Carrying a lower bound's operators from one molecule to another: 5 electrons in 5 orbitals of the radical N[B]S

The radical BH₃NS (SMILES N[B]S). Bond lengths in Å: N–B 1.38; N–H5 1.02. We keep 5 electrons in 5 localized ROHF/6-31G orbitals of the doublet, and freeze the other 26. Filled in the mean field: 1 = σ(N–H5), 2 = π(N–B). Half filled: 3 = sp(B). Empty: 4 = π*(N–B), 5 = σ*(N–H5).

Let a_p and b_p remove an up and a down electron from orbital p, and E_pq = a_p†a_q + b_p†b_q. Then H = Σ h_pq E_pq + ½ Σ (pq|rs) (E_pq E_rs − δ_qr E_ps) is defined by these rounded integrals, with h_pq = h_qp and (pq|rs) = (qp|rs) = (rs|pq). Any others are set to zero. That can drop small repulsion integrals, apart from their mean field, which we add to h. With that and the rounding, this H is only a model of the active space. Energies are in millihartree.
h11 = −2825, h22 = −2330, h33 = −1431, h44 = −1462, h55 = −1764, h13 = −23, h15 = −317, h24 = −272, h35 = 56
(11|11) = 748, (11|22) = 520, (11|33) = 245, (11|44) = 317, (11|55) = 676, (22|22) = 581, (22|33) = 295, (22|44) = 379, (22|55) = 482, (33|33) = 514, (33|44) = 408, (33|55) = 237, (44|44) = 447, (44|55) = 300, (55|55) = 670
(12|12) = 42, (13|13) = 9, (14|14) = 11, (15|15) = 169, (23|23) = 5, (24|24) = 74, (25|25) = 20, (34|34) = 41, (35|35) = 10, (45|45) = 7
(11|13) = 40, (11|15) = 57, (11|24) = 113, (11|35) = −32, (22|13) = 5, (22|15) = 125, (22|24) = 106, (22|35) = −2, (33|13) = −29, (33|15) = 30, (33|24) = −48, (33|35) = 33, (44|13) = −17, (44|15) = 59, (44|24) = −25, (44|35) = 19, (55|13) = 39, (55|15) = 16, (55|24) = 104, (55|35) = −35
(12|14) = 20, (12|23) = −2, (12|25) = 24, (12|45) = 14, (13|15) = −13, (13|24) = 12, (13|35) = −7, (14|25) = 12, (14|34) = −6, (14|45) = 7, (15|24) = 45, (15|35) = 21, (23|34) = −12, (23|45) = −2, (24|35) = −8, (25|34) = −2, (25|45) = 11, (34|45) = 3

E₀ is the lowest energy of this finite-basis H for 5 electrons with total spin 1/2. ⟨H⟩ is linear in the moments γ_pq = ⟨E_pq⟩ and Γ(pq|rs) = ⟨E_pq E_rs⟩ − δ_qr γ_ps, the spin-free one- and two-electron reduced density matrices (RDMs). As H is real, we can take the state to be real, with γ_pq = γ_qp and Γ(pq|rs) = Γ(rs|pq) = Γ(qp|sr). Minimizing ⟨H⟩ over all values of the moments that meet a chosen set of necessary conditions is a semidefinite program, and gives a lower bound (the variational 2-RDM method, or bootstrap).

Our operators are the excitations E_pq, the triplet excitations M_pq = √6 b_p†a_q, the singlet pairs S_pq = b_q a_p + b_p a_q, the triplet pairs T_pq = √6 a_q a_p, the hole pairs S† and T†, and c_p = √2 a_p and c†. The square roots only clear fractions. Averaging a state over all directions of its spin leaves γ and Γ unchanged, so we always do so, for trial states too. Then γ and Γ determine the averages of our operators' products. Normal ordering gives
⟨E_pq†E_rs⟩ = δ_pr γ_qs + Γ(qp|rs)
⟨M_pq†M_rs⟩ = 3δ_pr γ_qs − Γ(qp|rs) − 2Γ(qs|rp)
⟨S_pq†S_rs⟩ = Γ(pr|qs) + Γ(ps|qr)
⟨T_pq†T_rs⟩ = Γ(pr|qs) − Γ(ps|qr)
For holes, add 2δ_pq w_rs + 2δ_rs w_pq − δ_ps w_rq − δ_rq w_ps to each Γ(pq|rs), where w = δ − γ.

The N-representability conditions that we impose are:
- Sum rules, two for the number of electrons and one for the total spin: Σ γ_pp = 5, Σ_r Γ(pq|rr) = 4γ_pq and Σ Γ(pq|qp) = −4.
- Box bounds: 0 ≤ γ_pp ≤ 2, 0 ≤ Γ(pp|qq) ≤ 4, and any other γ is within ±1 and Γ within ±2.
- ⟨A†A⟩ ≥ 0 for each single operator A above.
- The square O†O has ⟨O†O⟩ ≥ 0 for every real combination O of the operators in a chosen basis, so that their moment matrix ⟨A†B⟩ is positive semidefinite. It has a block for each type of operator, and the constant 1 counts as type E. Complete blocks give the P (S, T), Q (S†, T†) and G (E, M) conditions.

This H is small enough to diagonalize, so we do that first. To make a trial state, we take the main kets of the exact lowest state, and optimize and round their amplitudes. This trial state, which we don't normalize, gives an upper bound. In its kets, pq creates the singlet pair a_p†b_q† + a_q†b_p†, pp creates a_p†b_p†, and a lone p creates a_p†.
ψ = 200|11 22 3⟩ − 17|22 55 3⟩ − 15|11 44 3⟩ + 8|11 23 4⟩ − 3|15 24 3⟩ + 3|22 55 1⟩ − 2|11 55 3⟩ + 2|12 45 3⟩ − 2|22 33 5⟩ + |24 33 1⟩ + |44 55 3⟩
Its energy is U ≈ −7375.184, and its correlation energy, counted from its first ket, is 25. The orbitals hold 1.98, 1.98, 1.00, 0.02 and 0.02 electrons. By the gap we mean U minus the lower bound, and by a gain or loss a rise or fall of the lower bound. We also solve with complete blocks beforehand, and use that bound and E₀ to judge our progress and decide when to stop.

We start from 20 operators, and add 28 by a quick search that, after each solve, takes the candidate with the highest estimated gain per operator. That gives this basis:
Complete blocks: T, T†
Block M: all but M22, M23, M32, M43 and M44
Block S: S15, S22, S24, S33, S44, S55
Block S†: S23†, S34†
The bound is then −7684.

At each step we look for single operators or small groups that would rule out the current minimizer, and shortlist them, mainly by cheap estimates that use ψ. We try each candidate by solving again, and keep the one that raises the bound most per operator. Those that we show or work through are picked afterwards: the winner, and a sample that favours large gains and violations. Choices are made before rounding, and ties or very near ties are broken arbitrarily. Gains, losses and computed bounds follow from the rounded gaps, so a very small gain or loss shows as zero. Moments, matrix entries, weights and other diagnostics are each rounded from unrounded values, so they can disagree in the last digits, or show as zero when small. Numbers are computed in floating point unless they are called proved. Proved bounds are rounded outwards, and the windows between them come from the printed numbers, as do percentages. By the minimizer we mean the optimal moments, taken near their analytic centre if they aren't unique.

In tables, O combines the new operators, and perhaps some already in the basis, so that its square has a negative average at the minimizer.

Steps 1 to 14, showing only what we keep:
step | gap | add | O | ⟨O†O⟩ | in ψ | gain
1 | 309 | M22 | M24 − 0.9 M22 | −1.5 | 0.03 | 40
2 | 268.5 | M44 | M44 − 0.8 M15 + 0.7 M24 | −2.3 | 0.04 | 43.7
3 | 224.8 | M32 | M21 + M32 | −10 | 3.0 | 25.6
4 | 199.2 | E22, E24, E33 | E33 − 0.9 E24 − 0.6 E22 | −1.1 | 0.04 | 57.9
5 | 141.3 | E51 | E24 − E33 + 0.6 E22 + 0.5 E51 | −0.67 | 0.46 | 31.8
6 | 109.5 | S11 | S55 + 0.3 S11 | −0.32 | 0.19 | 25.0
7 | 84.5 | E15 | E15 − 0.7 E33 + 0.4 E22 + 0.3 E51 | −0.33 | 0.11 | 16.9
8 | 67.6 | E42 | E15 + 0.7 E24 + 0.3 E42 + 0.3 E51 | −0.19 | 0.16 | 17.0
9 | 50.6 | E35 | E35 + 0.7 E33 − 0.3 E22 − 0.3 E42 | −0.31 | 0.21 | 7.8
10 | 42.8 | S13 | S44 − 0.7 S13 | −0.82 | 0.51 | 8.1
11 | 34.7 | E13 | E13 − 0.7 E33 + 0.4 E22 | −0.18 | 0.020 | 6.2
12 | 28.54 | E11, E44, E55 | E33 − 0.7 E55 + 0.6 E44 − 0.5 E11 | −0.21 | 0.012 | 15.93
13 | 12.61 | E31 | E24 + 0.2 E31 + 0.1 E42 | −0.018 | 0.042 | 1.66
14 | 10.95 | E53 | E24 − 0.2 E53 + 0.1 E42 | −0.023 | 0.046 | 1.55

With 18 operators added, the gap is 9.40. We stop here, and accept this gap against the 5.06 that complete blocks would leave. We try removing each operator in turn, and drop 21 that add little. We keep these, with a gap of 10.13:
Block E: E11, E13, E15, E22, E24, E31, E33, E35, E42, E44, E51, E53, E55
Block M: all but M23, M31, M43 and M54
Block S: S11, S13, S15, S22, S24, S33, S44, S55
Block T: T34
Block T†: T15†, T24†

The dual solution is a certificate: it writes ⟨H⟩ as the bound plus nonnegative terms, such as weighted squares. A term's slack is its value in ψ, so the slacks add up to the gap and show where the bound, or ψ, falls short. In a tight certificate, an operator's square can therefore have a large weight only if the operator nearly annihilates ψ. A certificate's split into squares isn't unique, so squares that we quote in different places can come from different splits.

The sum-of-squares certificate for the conditions that we chose, rounded to rational numbers and verified in exact arithmetic, proves E₀ ≥ −7385.32. These are some of its main squares:
weight | operator | slack
438 | E15 − 0.2 E33 + 0.16 E55 − 0.16 E44 + … | 0.7
148 | E33 − 0.65 E24 − 0.48 E11 − 0.47 E55 + … | 1.6
120 | M15 + 0.66 M55 + 0.46 M11 − 0.11 M22 + … | 1.1
73 | M24 + 0.38 M44 + 0.1 M33 − 0.08 M42 + … | 1.2
Since E15 puts an electron into the nearly full σ(N–H5), it nearly annihilates ψ, and its square averages to only 0.018 there.
The sum E11 + E55 counts the electrons in σ(N–H5) and σ*(N–H5) together, and that number fluctuates much less than its parts: its variance is 0.00076 in ψ, against 0.031 for E11 alone.
Since M15 puts an electron into the nearly full σ(N–H5), it nearly annihilates ψ, and its square averages to only 0.044 there.

With the trial state, we have proved −7385.32 ≤ E₀ ≤ −7375.18, a window of 10.14, or 41% of ψ's correlation energy. Our earlier diagonalization gave E₀ ≈ −7375.82, so the lower bound is off by 9.50 and the upper by 0.64.

The next molecule: The reacting complex NC···H···CH=CH₂, with H1 1.29 Å from C2 and 1.31 Å from C4, in a straight line. Bond lengths in Å: C2–N 1.14. We keep 5 electrons in 5 localized ROHF/6-31G orbitals of the doublet, and freeze the other 24. Filled in the mean field: 1 = π(C2–N), 2 = σ(C2–H1–C4). Half filled: 3 = sp(C2) − sp(C4). Empty: 4 = σ*(C2–H1–C4), 5 = π*(C2–N). We choose molecules whose active orbitals, when localized, have the same pattern of σ and π bonds, if any. We number each one's orbitals to match the last as well as we can, by their integrals and mean-field density, and carry each operator over by those numbers. H now has these integrals:
h11 = −1904, h22 = −2373, h33 = −1721, h44 = −1319, h55 = −1585, h15 = −196, h23 = −168, h24 = 24, h34 = −269
(11|11) = 520, (11|22) = 336, (11|33) = 259, (11|44) = 298, (11|55) = 527, (22|22) = 586, (22|33) = 432, (22|44) = 581, (22|55) = 375, (33|33) = 470, (33|44) = 481, (33|55) = 282, (44|44) = 658, (44|55) = 332, (55|55) = 557
(12|12) = 17, (13|13) = 10, (14|14) = 7, (15|15) = 160, (23|23) = 110, (24|24) = 121, (25|25) = 30, (34|34) = 105, (35|35) = 16, (45|45) = 13
(11|15) = −39, (11|23) = 88, (11|24) = 41, (11|34) = 80, (22|15) = 102, (22|23) = 51, (22|24) = −54, (22|34) = 83, (33|15) = 59, (33|23) = −48, (33|34) = −41, (44|15) = 87, (44|23) = −17, (44|24) = −99, (44|34) = 36, (55|15) = −25, (55|23) = 102, (55|24) = 48, (55|34) = 93
(12|13) = 12, (12|14) = 10, (12|25) = 22, (12|35) = 16, (12|45) = 13, (13|14) = 8, (13|25) = 16, (13|35) = 11, (13|45) = 10, (14|25) = 13, (14|35) = 10, (14|45) = 9, (15|23) = 34, (15|24) = 18, (15|34) = 32, (23|24) = 48, (23|34) = 84, (24|34) = −6, (25|35) = 22, (25|45) = 18, (35|45) = 14

As before, we first diagonalize H, solve with complete blocks, and make a trial state:
ψ = 100|11 22 3⟩ − 18|22 55 3⟩ + 8|11 34 2⟩ − 6|11 44 3⟩ + 4|11 33 2⟩ + 3|11 24 3⟩ + 3|11 33 4⟩ − 3|12 33 5⟩ − 3|13 22 5⟩ + 2|22 45 1⟩ − |11 55 3⟩ + |12 45 3⟩ − |34 55 2⟩ + |44 55 3⟩
Its energy is U ≈ −6649.119, and its correlation energy, counted from its first ket, is 52. The orbitals hold 1.93, 1.98, 1.00, 0.02 and 0.07 electrons.

With the same 45 operators, the bound is −7316 and the gap is 667. This is what removing some of them would lose, for the last H and for this one:
operator | loss before | loss now
E13 | 6.24 | 1
E15 | 22.0 | 16
M15 | 10.05 | 78
M25 | 7.47 | 165
M41 | 0.72 | 36
S11 | 1.21 | 5
S22 | 11.30 | 179

Step 1. The gap is 667. We try 30 candidates, and show 11.
Slack in each block or other part of the certificate, leaving out any that rounds to zero: box bounds 286, single operators 3, E 15, M 316, S 47.
Terms with most slack, taking at most one from each block: the square of M33 + 0.84 M34 − 0.69 M24 + 0.68 M32 + … with weight 53 has 225; 180(1 − γ34) has 178; 54(2 + Γ(15|43)) has 108.
(a) The minimizer has Γ(15|43) = −2 (0.01 in ψ; coefficient 64 in ⟨H⟩, counting every term with this moment), γ33 = 1.17, γ44 = 0.11, Γ(11|33) = 1.81, Γ(13|31) = −0.99, Γ(13|45) = 1.16, Γ(44|55) = 0.21 and Γ(45|54) = −0.11. For O = M54 − 0.9 M13,
⟨O†O⟩ = [3γ44 − 2Γ(44|55) − Γ(45|54)] + 0.81[3γ33 − 2Γ(11|33) − Γ(13|31)] + 1.8[Γ(13|45) + 2Γ(15|43)] = 0.02 + 0.71 − 5.11 = −4.38, against 0.14 in ψ.
Adding M54 would constrain γ34 and Γ(15|43), whose box-bound terms have slack 178 + 108 = 286. It gains 238.
(b) The minimizer has γ55 = 0.21, Γ(15|51) = 0.02 and Γ(34|43) = −0.01. For O = E15 + E34,
⟨O†O⟩ = [γ55 + Γ(15|51)] + [γ44 + Γ(34|43)] + 2Γ(15|43) = 0.23 + 0.10 − 4.00 = −3.67, against 0.10 in ψ.
Adding E34 would constrain γ34 and Γ(15|43), whose box-bound terms have slack 178 + 108 = 286. It gains 335.
Gains from other candidates: E52 → 3; E54 → 146; M23 → 202; S23 → 49; S34 → 234; T13, T14 and T35 → 182; T14 and T35 → 103; T23 → 6; T34† → 0.
We keep E34, which moves an electron from σ*(C2–H1–C4) to sp(C2) − sp(C4). The new certificate has E34 in the square of E34 − 0.33 E33 + 0.3 E24 − 0.23 E44 + …, with weight 336, and its cross terms with E34 supply −223 of the coefficient −538 of γ34 in ⟨H⟩.

Step 2. The gap is 332. We try 27 candidates, and show 13.
Slack by part: single operators 3, E 14, M 260, S 54, T 1.
Terms with most slack: the square of M44 + 0.73 M33 + 0.68 M32 − 0.38 M24 + … with weight 70 has 193; the square of S33 + 0.84 S24 + 0.59 S15 + 0.57 S44 + … with weight 49 has 53.
(a) The minimizer has Γ(13|25) = 0.99 (−0.03 in ψ; coefficient 32 in ⟨H⟩), γ22 = 1.95, γ33 = 1.24, Γ(13|31) = −0.91 and Γ(25|52) = −0.14. For O = E13 − 0.5 E52,
⟨O†O⟩ = [γ33 + Γ(13|31)] + 0.25[γ22 + Γ(25|52)] − Γ(13|25) = 0.33 + 0.45 − 0.99 = −0.21, against 0.54 in ψ.
Adding E52 gains 2.
(b) The minimizer has Γ(15|23) = −1.59 (−0.03 in ψ; coefficient 68 in ⟨H⟩), γ11 = 1.59, Γ(15|51) = 0.01 and Γ(23|32) = −1.24. For O = E23 + 0.6 E51,
⟨O†O⟩ = [γ33 + Γ(23|32)] + 0.36[γ11 + Γ(15|51)] + 1.2Γ(15|23) = 0.00 + 0.58 − 1.91 = −1.33, against 0.68 in ψ.
Adding E23 gains 174.
(c) The minimizer has Γ(23|23) = −1.02 (0.00 in ψ; coefficient 110 in ⟨H⟩) and Γ(22|33) = 2.43 (1.98 in ψ). For O = M23 − 0.7 M32,
⟨O†O⟩ = [3γ33 − 2Γ(22|33) − Γ(23|32)] + 0.49[3γ22 − 2Γ(22|33) − Γ(23|32)] + 4.2Γ(23|23) = 0.10 + 1.09 − 4.28 = −3.09, against 1.5 in ψ.
Adding M23 gains 138.
Gains from other candidates: E12 → 1; E23 and E32 → 269; E32 → 122; M54 → 8; S34 → 30; S22†, S23† and S33† → 170; S22† and S33† → 54; S23† and S33† → 77; T15 → 0; T34† → 1.
We keep E23, which moves an electron from sp(C2) − sp(C4) to σ(C2–H1–C4).

Step 3. The gap is 158.4. We try 30 candidates, and show 9.
Terms with most slack: the square of S33 + 0.7 S22 + 0.65 S44 + 0.62 S15 + … with weight 39 has 69; the square of M24 − 0.34 M33 − 0.3 M44 − 0.25 M22 + … with weight 106 has 29.
(a) The minimizer has Γ(23|23) = −1.19 (0.00 in ψ; coefficient 110 in ⟨H⟩), γ22 = 1.89, γ33 = 1.35 and Γ(23|32) = −1.24. For O = E23 + 0.8 E32,
⟨O†O⟩ = [γ33 + Γ(23|32)] + 0.64[γ22 + Γ(23|32)] + 1.6Γ(23|23) = 0.11 + 0.42 − 1.90 = −1.37, against 0.66 in ψ.
Adding E32 gains 95.8.
(b) The minimizer has Γ(22|22) = 1.86 and Γ(33|33) = 0.77. For O = S22† + S33†,
⟨O†O⟩ = [4 − 4γ22 + 2Γ(22|22)] + [4 − 4γ33 + 2Γ(33|33)] + 4Γ(23|23) = 0.16 + 0.14 − 4.76 = −4.46, against 0.02 in ψ.
Adding S22† and S33† gains 72.6.
Gains from other candidates: E14 → 3.7; E43 → 5.1; M23 → 72.4; M31 → 12.0; S23 → 2.3; S34 → 20.5; S12† and S13† → 4.8.
We keep E32, which moves an electron from σ(C2–H1–C4) to sp(C2) − sp(C4).

Steps 4 to 10, showing only what we keep:
step | gap | add | O | ⟨O†O⟩ | in ψ | gain
4 | 62.6 | M23 | M23 − 0.7 M15 | −0.64 | 0.10 | 12.7
5 | 49.9 | S34 | S34 + 0.9 S55 + 0.4 S11 | −1.5 | 0.24 | 9.0
6 | 40.9 | S23 | S55 − 0.6 S44 + 0.4 S23 + 0.2 S11 | −0.18 | 0.16 | 7.8
7 | 33.1 | E43 | E15 + 0.5 E23 + 0.2 E43 + 0.2 E51 | −0.037 | 0.019 | 4.8
8 | 28.30 | M43 | M15 − 0.6 M24 − 0.16 M51 − 0.1 M32 − 0.1 M43 | −0.034 | 0.050 | 1.74
9 | 26.56 | E21 | E21 + 0.9 E35 | −0.13 | 0.024 | 2.02
10 | 24.54 | E54 | E54 + 0.8 E13 | −0.036 | 0.027 | 1.59

With 10 operators added, the gap is 22.95. We stop here to keep the program small. We try removing each operator in turn, and drop 11 that add little. We keep these, with a gap of 24.27:
Block E: all but the constant, E12, E14, E25, E41, E45, E52 and E53
Block M: all but M13, M31, M35, M41, M45, M52, M53 and M54
Block S: all but S12, S13, S14, S25, S35 and S45

The sum-of-squares certificate for the conditions that we chose, rounded to rational numbers and verified in exact arithmetic, proves E₀ ≥ −6673.40. These are some of its main squares:
weight | operator | slack
174 | E34 + 0.92 E23 − 0.48 E33 + 0.31 E24 + … | 2.5
100 | E15 − 0.71 E11 − 0.57 E55 + 0.48 E22 + … | 0.7
57 | M15 + 0.53 M55 − 0.27 M22 − 0.19 M51 + … | 2.5
51 | S55 + 0.31 S34 + 0.22 S11 + 0.13 S23 + … | 2.7
The sum E11 + E55 counts the electrons in π(C2–N) and π*(C2–N) together, and that number fluctuates much less than its parts: its variance is 0.0004 in ψ, against 0.12 for E11 alone.

With the trial state, we have proved −6673.40 ≤ E₀ ≤ −6649.11, a window of 24.29, or 47% of ψ's correlation energy. Our earlier diagonalization gave E₀ ≈ −6650.55, so the lower bound is off by 22.85 and the upper by 1.44.

The next molecule: The reacting complex HC≡C···H···AlH₂, with H1 1.75 Å from C2 and 1.60 Å from Al, in a straight line. Bond lengths in Å: C2–C3 1.19. We keep 5 electrons in 5 localized ROHF/def2-SVP orbitals of the doublet, and freeze the other 24. Filled in the mean field: 1 = π(C2–C3), 2 = σ(C2–H1–Al). Half filled: 3 = sp(C2) − sp(Al). Empty: 4 = σ*(H1–Al), 5 = π*(C2–C3). H now has these integrals:
h11 = −1704, h22 = −1883, h33 = −1864, h44 = −1044, h55 = −1390, h15 = −207, h23 = −203, h24 = −198, h34 = 161
(11|11) = 479, (11|22) = 233, (11|33) = 372, (11|44) = 183, (11|55) = 484, (22|22) = 515, (22|33) = 391, (22|44) = 440, (22|55) = 250, (33|33) = 529, (33|44) = 306, (33|55) = 410, (44|44) = 420, (44|55) = 194, (55|55) = 518
(12|12) = 4, (13|13) = 21, (15|15) = 134, (23|23) = 94, (24|24) = 97, (25|25) = 8, (34|34) = 32, (35|35) = 39, (45|45) = 2
(11|15) = −2, (11|23) = 81, (11|24) = 13, (11|34) = −54, (22|15) = 60, (22|23) = −46, (22|24) = 115, (22|34) = −36, (33|15) = 106, (33|23) = 96, (33|24) = 41, (33|34) = −73, (44|15) = 40, (44|23) = −61, (44|24) = 94, (44|34) = −15, (55|15) = 4, (55|23) = 94, (55|24) = 14, (55|34) = −62
(12|13) = 9, (12|14) = −2, (12|25) = 6, (12|35) = 12, (12|45) = −3, (13|14) = −5, (13|25) = 11, (13|35) = 24, (13|45) = −6, (14|25) = −3, (14|35) = −6, (14|45) = 2, (15|23) = 33, (15|24) = 6, (15|34) = −21, (23|24) = −15, (23|34) = −30, (24|34) = −32, (25|35) = 17, (25|45) = −4, (35|45) = −9

As before, we first diagonalize H, solve with complete blocks, and make a trial state:
ψ = 100|11 22 3⟩ − 17|22 55 3⟩ − 8|11 44 3⟩ − 8|13 22 5⟩ + 5|11 23 4⟩ + 4|15 33 2⟩ − 3|11 44 2⟩ − 3|15 22 3⟩ + 2|11 22 4⟩ + 2|11 24 3⟩ − 2|11 33 4⟩ + 2|25 33 1⟩ + |15 22 4⟩ + |44 55 3⟩
Its energy is U ≈ −5747.563, and its correlation energy, counted from its first ket, is 39. The orbitals hold 1.93, 1.98, 1.00, 0.02 and 0.07 electrons.

With the same 44 operators, the bound is −5775.81 and the gap is 28.25. This is what removing some of them would lose, for the last H and for this one:
operator | loss before | loss now
E24 | 39.9 | 23.1
E32 | 20.6 | 20.6
E35 | 3.21 | 4.8
E43 | 5.66 | 3.6
M24 | 72.7 | 15.2
M34 | 9.9 | 5.0
S22 | 59.8 | 17.2
S44 | 78.9 | 13.6

Step 1. The gap is 28.25. We try 22 candidates, and show 9.
Slack by part: box bounds 4.0, single operators 0.8, E 12.6, M 6.9, S 4.0.
(a) The minimizer has Γ(13|52) = 1.94 (0.00 in ψ; coefficient 22 in ⟨H⟩), γ33 = 1.07, γ55 = 0.08, Γ(13|31) = −1.05 and Γ(25|52) = −0.08. For O = E13 − E25,
⟨O†O⟩ = [γ33 + Γ(13|31)] + [γ55 + Γ(25|52)] − 2Γ(13|52) = 0.02 + 0.00 − 3.88 = −3.86, against 0.05 in ψ.
Adding E25 gains 4.52.
(b) The minimizer has Γ(12|53) = −2 (0.00 in ψ; coefficient 24 in ⟨H⟩) and Γ(13|52) = 1.94 (0.00 in ψ; coefficient 22 in ⟨H⟩). For A = T15† and B = T23†,
⟨A†A⟩ = 6 − 3γ11 − 3γ55 + Γ(11|55) − Γ(15|51) = 0.14
⟨A†B⟩ = Γ(12|53) − Γ(13|52) = −3.94, ⟨B†B⟩ = 6 − 3γ22 − 3γ33 + Γ(22|33) − Γ(23|32) = 0
So O = A + B has ⟨O†O⟩ = −7.7, against 0.04 in ψ.
Adding T15† and T23† gains 3.93.
(c) The minimizer has Γ(12|53) = −2 (0.00 in ψ; coefficient 24 in ⟨H⟩), γ11 = 1.88, Γ(12|21) = −1.82 and Γ(35|53) = 0.02. For O = E21 + 0.8 E53,
⟨O†O⟩ = [γ11 + Γ(12|21)] + 0.64[γ33 + Γ(35|53)] + 1.6Γ(12|53) = 0.06 + 0.70 − 3.20 = −2.44, against 0.64 in ψ.
Adding E53 gains 4.98.
Gains from other candidates: E12 → 3.98; E52 → 2.82; M13 → 4.06; M53 → 2.72; S11†, S34† and S55† → 0.89; T15 and T23 → 3.73.
We keep E53, which moves an electron from sp(C2) − sp(Al) to π*(C2–C3). To see why E13 and E53 go together, note that E13|13 22 5⟩ = 2 E53|11 22 3⟩ and E13|15 22 3⟩ = −E53|11 22 3⟩. In ψ, |13 22 5⟩, |15 22 3⟩ and |11 22 3⟩ have amplitudes −8, −3 and 100, so they cancel in E13 + 0.13 E53. Its square averages to 0.026 in ψ, against 0.046 for E13 alone. The new certificate has E53 in the square of E13 + 0.6 E35 − 0.37 E54 + 0.16 E53 + …, with weight 27, and its cross terms with E53 supply 8.7 of the coefficient 48 of Γ(13|35) in ⟨H⟩.

Step 2. The gap is 23.27. We try 22 candidates, and show 9.
Terms with most slack: the square of E23 − 0.45 E44 − 0.42 E34 − 0.38 E22 + … with weight 142 has 7; the square of M23 − 0.71 M24 − 0.62 M44 − 0.57 M34 + … with weight 16 has 3.2; the square of S15 + 0.77 S55 + 0.19 S23 − 0.17 S44 + … with weight 63 has 2.4.
(a) The minimizer has Γ(23|23) = −0.19 (0.00 in ψ; coefficient 94 in ⟨H⟩), γ33 = 1.08 (1.00 in ψ), Γ(13|13) = −0.12 (0.00 in ψ; coefficient 21 in ⟨H⟩), γ11 = 1.87, γ22 = 1.94, Γ(11|11) = 1.77, Γ(12|12) = −0.05, Γ(22|22) = 1.90 and Γ(33|33) = 0.17. For O = S33† + 0.9 S22† + 0.6 S11†,
⟨O†O⟩ = [4 − 4γ33 + 2Γ(33|33)] + 0.81[4 − 4γ22 + 2Γ(22|22)] + 0.36[4 − 4γ11 + 2Γ(11|11)] + 3.6Γ(23|23) + 2.4Γ(13|13) + 2.16Γ(12|12) = 0.02 + 0.03 + 0.02 − 0.68 − 0.29 − 0.11 = −1.01, against 0.06 in ψ.
Adding S11†, S22† and S33† gains 8.36.
(b) The minimizer has Γ(34|55) = 0.05 (0.00 in ψ; coefficient −124 in ⟨H⟩) and Γ(15|34) = 0.09 (0.02 in ψ; coefficient −42 in ⟨H⟩). For A = S35, B = S45 and C = S13,
⟨A†A⟩ = Γ(33|55) + Γ(35|53) = 0.045
⟨A†B⟩ = Γ(34|55) + Γ(35|54) = 0.022, ⟨B†B⟩ = Γ(44|55) + Γ(45|54) = 0.017
⟨A†C⟩ = Γ(13|35) + Γ(15|33) = −0.20, ⟨B†C⟩ = Γ(14|35) + Γ(15|34) = 0.10, ⟨C†C⟩ = Γ(11|33) + Γ(13|31) = 1.01
So O = A − B + 0.3C has ⟨O†O⟩ = −0.071, against 0.051 in ψ.
Adding S13, S35 and S45 gains 0.35, though none of them helps alone.
(c) For O = S33† + 0.9 S22†,
⟨O†O⟩ = [4 − 4γ33 + 2Γ(33|33)] + 0.81[4 − 4γ22 + 2Γ(22|22)] + 3.6Γ(23|23) = 0.02 + 0.03 − 0.68 = −0.63, against 0.024 in ψ.
Adding S22† and S33† gains 7.76.
Gains from other candidates: E12 → 0.04; E14 → 0.60; E25 → 0.88; M13 → 0.03; M35 and M54 → 0.75; S11† and S33† → 0.49.
We keep S22† and S33†.

With 3 operators added, the gap is 15.51. We stop here, and accept this gap against the 8.59 that complete blocks would leave. We try removing each operator in turn, and drop M14, which adds little. The gap is then 15.81.

The sum-of-squares certificate for the conditions that we chose, rounded to rational numbers and verified in exact arithmetic, proves E₀ ≥ −5763.38. These are some of its main squares:
weight | operator | slack
128 | E15 + 0.38 E33 − 0.35 E11 − 0.28 E55 + … | 1.8
113 | M24 + 0.14 M44 − 0.1 M42 − 0.09 M22 + … | 1.2
87 | E44 + 0.92 E22 − 0.86 E23 − 0.8 E55 + … | 0.8
52 | M15 + 0.45 M55 − 0.17 M51 + 0.11 M23 + … | 1.6
The sum E11 + E55 counts the electrons in π(C2–C3) and π*(C2–C3) together, and that number fluctuates much less than its parts: its variance is 0 in ψ, against 0.12 for E11 alone.

With the trial state, we have proved −5763.38 ≤ E₀ ≤ −5747.56, a window of 15.82, or 41% of ψ's correlation energy. Our earlier diagonalization gave E₀ ≈ −5748.74, so the lower bound is off by 14.64 and the upper by 1.18.

Here is a summary, with the gap that each H has if we give it the final basis, or complete blocks:
molecule | gap at first | added | dropped | kept | gap then | with the final basis | with complete blocks
1 | 309 | 18 | 21 | 45 | 10.13 | 64.9 | 5.06
2 | 667 | 10 | 11 | 44 | 24.27 | 22.53 | 10.41
3 | 28.25 | 3 | 1 | 46 | 15.81 | 15.81 | 8.59